Sums of squares for the gap of a 5-state chain with a matrix-product ground state

On an infinite chain with the states |0⟩, |1⟩, |2⟩, |3⟩, |4⟩, Ω has amplitudes ⋯A(s₁)A(s₂)⋯, where
A(0) = [[0,0,1], [1,0,0], [0,2,0]]
A(1) = [[3,0,0], [0,−2,0], [0,0,3]]
A(2) = [[0,2,0], [0,0,−1], [2,0,0]]
A(3) = [[1,0,0], [0,3,0], [0,0,2]]
A(4) = [[0,2,0], [0,0,0], [0,0,0]]
In H = Σhᵢ, each h projects 2 adjacent sites on the kernel of their density matrix in Ω. Bound the bulk gap Δ.

All bounds are rounded outwards (lower ones down, upper ones up). The factor after “at least” comes from the printed bounds, and is rounded down.

The entries of A(s₁)A(s₂) give the 2-site states that occur in Ω:
(1,1): 2|02⟩ + 9|11⟩ + 3|13⟩ + 2|20⟩ + 3|31⟩ + |33⟩ + 2|40⟩
(1,2): 2|00⟩ + 6|12⟩ + 6|14⟩ − 4|21⟩ + 6|23⟩ + 2|32⟩ + 2|34⟩ − 4|41⟩ + 6|43⟩
(1,3): 3|01⟩ + 2|03⟩ + 3|10⟩ − 2|22⟩ + |30⟩ − 2|42⟩
(2,1): 3|01⟩ + |03⟩ − 2|10⟩ − 2|22⟩ + 3|30⟩
(2,2): 2|02⟩ + 2|04⟩ + 4|11⟩ − 6|13⟩ − 2|20⟩ − 6|31⟩ + 9|33⟩
(2,3): |00⟩ + 2|12⟩ − 3|21⟩ − 2|23⟩ − 3|32⟩
(3,1): 2|00⟩ + 6|12⟩ + 6|21⟩ + 2|23⟩ + 4|32⟩
(3,2): −4|01⟩ + 6|03⟩ + 6|10⟩ + 4|22⟩ + 4|24⟩ + 4|30⟩
(3,3): −2|02⟩ + 9|11⟩ + 6|13⟩ + 2|20⟩ + 6|31⟩ + 4|33⟩
They span 9 of 25 dimensions. Products of length 2 span all 3×3 matrices and 3 sites have exactly 9 zero-energy states. So on any longer stretch those differ only by their end indices, and Ω is the infinite chain's only one. The range of h, split into the parts P that it does not mix, is the orthogonal complement, spanned by these vectors:
P₁: |44⟩
P₂: |14⟩ − |43⟩; |14⟩ − |34⟩ + |41⟩; 2|34⟩ + |41⟩; 2|00⟩ − |12⟩ + |14⟩ + |21⟩ − |32⟩ + |34⟩; |00⟩ − |14⟩ − |21⟩ + 2|23⟩ − |34⟩ + |41⟩ − |43⟩; 3|00⟩ − |12⟩ − |21⟩ − |23⟩ + 2|32⟩ − |34⟩
P₃: |03⟩ − |10⟩ + |24⟩ − |30⟩ − |42⟩; |01⟩ + 2|24⟩ − |30⟩ + |42⟩; 2|01⟩ + 3|22⟩ − |24⟩; |01⟩ + 2|03⟩ + |22⟩ − 2|24⟩ − |30⟩ + 2|42⟩
P₄: |13⟩ − |31⟩; |02⟩ + |20⟩ − 2|40⟩; 2|02⟩ − 2|11⟩ + |13⟩ + |20⟩ + |31⟩ + 2|33⟩ + 2|40⟩; 2|02⟩ + |13⟩ − 4|20⟩ + |31⟩ − |40⟩; 13|04⟩ + |13⟩ − 2|20⟩ + |31⟩ − 2|33⟩

The transfer map E(X) = ΣA(s)XA(s)ᵀ is [[10,8,1], [1,13,1], [4,4,13]] on X₁₁,X₂₂,X₃₃ and [[−3,−2,1], [2,0,−2], [4,2,11]] on X₁₂,X₂₃,X₃₁ (likewise transposed). From (x − 9)(x − 10)(x − 17)(x³ − 8x² − 29x − 52)² = 0 its top eigenvalue is λ = 17, with left eigenvector L = diag(1, 3, 1) and right R = diag(3, 2, 5). The next in modulus is 11.05, so the correlation length is 2.32.

One site has density matrix [[22,0,0,0,0], [0,96,0,3,0], [0,0,35,0,8], [0,3,0,77,0], [0,0,8,0,8]]/238. A single mode Σₓe^(ikx)(Oₓ − ⟨O⟩)Ω is orthogonal to Ω, so Δ is at most its energy f/S, where f and S are the Fourier sums over all x of ⟨O₀†HOₓ⟩ and of the connected Cₓ = ⟨O₀†Oₓ⟩. Cₓ and S come from unrounded values. The 9 best distinct bounds from the |s⟩⟨t|, with k the best multiple of π/2 or π/3 for each O:
O | ⟨O⟩ | C₀, C₁, C₂ | f | k | S | Δ ≤
|1⟩⟨0| | 0 | 11/119, −57/4046, 27/4046 | 0.0663 − 0.0309 cos k | 0 | 659/7196 | 0.387
|1⟩⟨1| | 48/119 | 0.241, 0.0212, 0.0125 | 0.2561 − 0.03572 cos k | 0 | 0.3436 | 0.642
|1⟩⟨2| | 0 | 5/34, −15/2023, 0.0136 | 0.1006 − 0.04386 cos k | 0 | 0.2049 | 0.277
|1⟩⟨3| | 3/238 | 0.323, 0.104, 0.0645 | 0.284 − 0.0465 cos k | 0 | 0.862 | 0.276
|1⟩⟨4| | 0 | 4/119, −24/2023, 72/34391 | 0.02528 − 0.01281 cos k | π | 56/901 | 0.613
|2⟩⟨1| | 0 | 48/119, −15/2023, 0.0136 | 0.3727 − 0.1265 cos k | 0 | 0.4612 | 0.534
|3⟩⟨1| | 3/238 | 0.403, 0.104, 0.0645 | 0.422 − 0.0593 cos k | 0 | 0.942 | 0.386
|3⟩⟨2| | 0 | 5/34, 69/2023, 0.00361 | 0.148 + 0.0234 cos k | 0 | 0.251 | 0.683
|3⟩⟨3| | 11/34 | 253/1156, 291/8092, 0.0190 | 0.25356 − 0.078152 cos k | 0 | 0.37169 | 0.472
Optimizing a plane wave of one tensor B that replaces the A's on 1, 2, 3 sites (36, 180, 900 parameters, 8 s) gives Δ ≤ 0.0547, 0.0451, 0.0430 at k = 0.

Lower bounds. Let εₘ be the least nonzero level of m consecutive terms with open ends. Terms more than 1 apart commute, so their products are ≥ 0, and ‖h‖ ≤ 1. Squaring the block and adding its translates, as Knabe did, then gives Δ ≥ (mεₘ − 1)/(m − 1), which no length below makes positive. More flexibly, a semidefinite program makes Σᵢⱼhᵢhⱼ/(m − |i − j|) − γΣhᵢ/m + Y⊗1 − 1⊗Y ≥ 0 on the block, where Y acts on the excited states of m − 1 terms, within each class of strings that they connect. Over all translates Y cancels and only distant products are missing, so H² ≥ γH and Δ ≥ γ.
m | largest matrix | εₘ ≥ | unknowns in Y | γ | seconds
2 | 42 | 0.0871 | 47 | fails (≈ −0.52) | 0.07
3 | 209 | 0.0922 | 2264 | fails (≈ −0.024) | 7

So Δ ≤ 0.0430, and none of these lower bounds is positive. The level ε₃ exceeds Δ by a factor of at least 2.1. A ring of 6 sites has gap 0.0443 (uncertified), but these bounds are for the infinite chain.